Two-electron density-matrix bounds for KrO⁺, (5e, 4o)

The bond length is set to 1.81 Å. H is the Coulomb Hamiltonian of 5 electrons in the 4 natural orbitals of a ²B₁ CASSCF/cc-pVDZ solution, with 19 inner orbitals (10 a₁, 1 a₂, 4 b₁, 4 b₂) kept full. This finite model is defined by its integrals in double precision, and its lower bounds say nothing about the continuum.

Orbitals (C2v labels; main atomic weights):
1 (b₂): π*; O 2p 78%, Kr 4p 22%
2 (a₁): σ; Kr 4p 51%, O 2p 45%
3 (b₁): O 2pπ
4 (a₁): σ*; O 2p 51%, Kr 4p 42%

The determinant Φ with occupations |2210⟩ and unpaired spins up lies at −2826.2585 hartree. E is H's lowest doublet eigenvalue, in millihartree (mEh) from there, and −E will be called the correlation energy. How closely does each positivity condition bound E, and what does it forbid?

Energy bounds are rounded outwards (lower ones down, upper ones up). The gaps and percentages that follow come from the printed numbers, and are rounded up where marked ≤.

⟨H⟩ is linear in the one- and two-electron density matrices (the moments), so its minimum under conditions that every state obeys is a lower bound, here certified in interval arithmetic. The minimizing moments are called the optimum. With annihilators a, occupations n = a†a and their total N, ⟨B†B⟩ ≥ 0 for any linear combination B of monomials aa (D), a†a† (Q) or a†a (G). With S_z = S = 1/2, the sum rules are ⟨X(N↑ − 3)⟩ = ⟨X(N↓ − 2)⟩ = ⟨XS₊⟩ = 0 for X = 1 or a†a. They fix 3 ↑↑, 6 ↑↓ and 1 ↓↓ electron pairs, and 0, 2 and 1 hole pairs. The 70 distinct moments fill blocks of these sizes.
operators | A₁ | A₂ | B₁ | B₂
D, Q, ΔS_z = 0 | 6 | 2 | 4 | 4
D, Q, ΔS_z = ±1 | 1 | 1 | 2 | 2
G, ΔS_z = 0 | 12 | 4 | 8 | 8
G, ΔS_z = ±1 | 6 | 2 | 4 | 4

H couples Φ by V = 186 mEh to a function with occupations |2012⟩ that lies Δ = 823 above it, so those two alone reach about Δ/2 − √(V² + Δ²/4) = −40. Full CI (5 ²B₁ functions) gives a state Ψ with the leading weights |2210⟩ 0.946, |2012⟩ 0.044, |2111⟩ 0.0074, |0212⟩ 0.0023 and occupations 1.995, 1.905, 1.000, 0.100. Ψ proves E ≤ −43.2544 and is numerically exact, so a lower bound's gap to that is its own slack.

In the ladder, Pauli caps each spin orbital at one electron. An eigenvalue is the least value of a condition's mean square over B with coefficients of norm 1, and the last column has those below −10⁻⁵ of the next two conditions, at each optimum.
conditions | E ≥ | gap | gap over −E | seconds | eigenvalues
D | −797 | 753.7456 | 1743% | 0.01 | Q −1.5, G −3.8
D+Pauli | −535 | 491.7456 | 1137% | 0.01 | Q −0.96, G −2.6
DQ | −51.78 | 8.5256 | 20% | 0.02 | G −0.11
DG | −46.95 | 3.6956 | 8.5% | 0.02 | Q −0.044
DQG | −43.2545 | 0.0001 | ≤ 0.00024% | 0.03 | –

D alone lets orbital 3 [O 2pπ] hold 2.50 electrons, and Pauli closes 35% of the D gap.

The D+Pauli optimum violates Q, for example on orbital 3 [O 2pπ]. For B = a†₃↑a†₃↓, B†B = (1−n₃↑)(1−n₃↓) = 1 − n₃↑ − n₃↓ + n₃↑n₃↓ has the rounded mean 0.000 in Ψ, but −0.952 in that optimum. In all, Q closes 98% of the D+Pauli gap. Imposing this inequality alone gives E ≥ −497, or 7.9% of the gain from Q.

The DQ optimum violates G, for example on orbitals 2 [σ], 3 [O 2pπ] and 4 [σ*]. Take B₁ = a†₄↑a₂↑, B₂ = n₃↓ and B₃ = a†₂↓a₄↓.
rounded mean of | Ψ | DQ
B₁†B₁ = n₂↑(1−n₄↑) = n₂↑ − n₂↑n₄↑ | 0.948 | 0.931
B₂†B₂ = n₃↓ | 0.005 | 0.242
B₃†B₃ = (1−n₂↓)n₄↓ = n₄↓ − n₂↓n₄↓ | 0.045 | 0.055
B₁†B₂ = n₃↓a†₂↑a₄↑ | 0.000 | −0.085
B₁†B₃ = a†₂↑a₄↑a†₂↓a₄↓ = a†₂↑a†₂↓a₄↓a₄↑ | −0.204 | −0.238
B₂†B₃ = n₃↓a†₂↓a₄↓ | 0.000 | −0.094
For B = B₁ + B₂ + 3B₃, the last column gives ⟨B†B⟩ = 0.931 + 0.242 + 9×0.055 − 2×0.085 − 6×0.238 − 6×0.094 = −0.494, against 0.134 in Ψ. In all, G closes 99.999% of the DQ gap. Imposing this 3×3 block alone gives E ≥ −44.599, or 84% of the gain from G. All of G on these 3 orbitals gives E ≥ −43.3375, or 99.0% of that gain.

The DG optimum violates Q, for example on orbitals 1 [π*], 2 [σ] and 4 [σ*]. Take B₁ = a†₄↑a†₄↓, B₂ = a†₂↑a†₂↓ and B₃ = a†₁↑a†₁↓.
rounded mean of | Ψ | DG
B₁†B₁ = (1−n₄↑)(1−n₄↓) = 1 − n₄↑ − n₄↓ + n₄↑n₄↓ | 0.946 | 0.928
B₂†B₂ = (1−n₂↑)(1−n₂↓) = 1 − n₂↑ − n₂↓ + n₂↑n₂↓ | 0.044 | 0.036
B₃†B₃ = (1−n₁↑)(1−n₁↓) = 1 − n₁↑ − n₁↓ + n₁↑n₁↓ | 0.002 | 0.015
B₁†B₂ = a₄↓a₄↑a†₂↑a†₂↓ = a†₂↑a†₂↓a₄↓a₄↑ | −0.204 | −0.208
B₁†B₃ = a₄↓a₄↑a†₁↑a†₁↓ = a†₁↑a†₁↓a₄↓a₄↑ | −0.046 | −0.114
B₂†B₃ = a₂↓a₂↑a†₁↑a†₁↓ = a†₁↑a†₁↓a₂↓a₂↑ | 0.010 | −0.013
For B = B₁ + 2B₂ + 2B₃, the last column gives ⟨B†B⟩ = 0.928 + 4×0.036 + 4×0.015 − 4×0.208 − 4×0.114 − 8×0.013 = −0.260, against 0.210 in Ψ. In all, Q closes 99.997% of the DG gap. Imposing this 3×3 block alone gives E ≥ −43.746, or 87% of the gain from Q. All of Q on these 3 orbitals gives E ≥ −43.3582, or 97% of that gain.

The optima's moments, here and above, are uncertified. In this selection, n with no arrow counts both spins.
rounded mean of | Ψ | DQG | DQ
n₁ | 1.995 | 1.995 | 1.757
n₂ | 1.905 | 1.905 | 1.881
n₃ | 1.000 | 1.000 | 1.237
n₄ | 0.100 | 0.100 | 0.124
a†₄↑a†₄↓a₂↓a₂↑ | −0.204 | −0.204 | −0.238
a†₄↑a†₄↓a₁↓a₁↑ | −0.046 | −0.046 | −0.071
a†₂↑a†₂↓a₁↓a₁↑ | 0.010 | 0.010 | 0.017

So −43.2545 ≤ E ≤ −43.2544.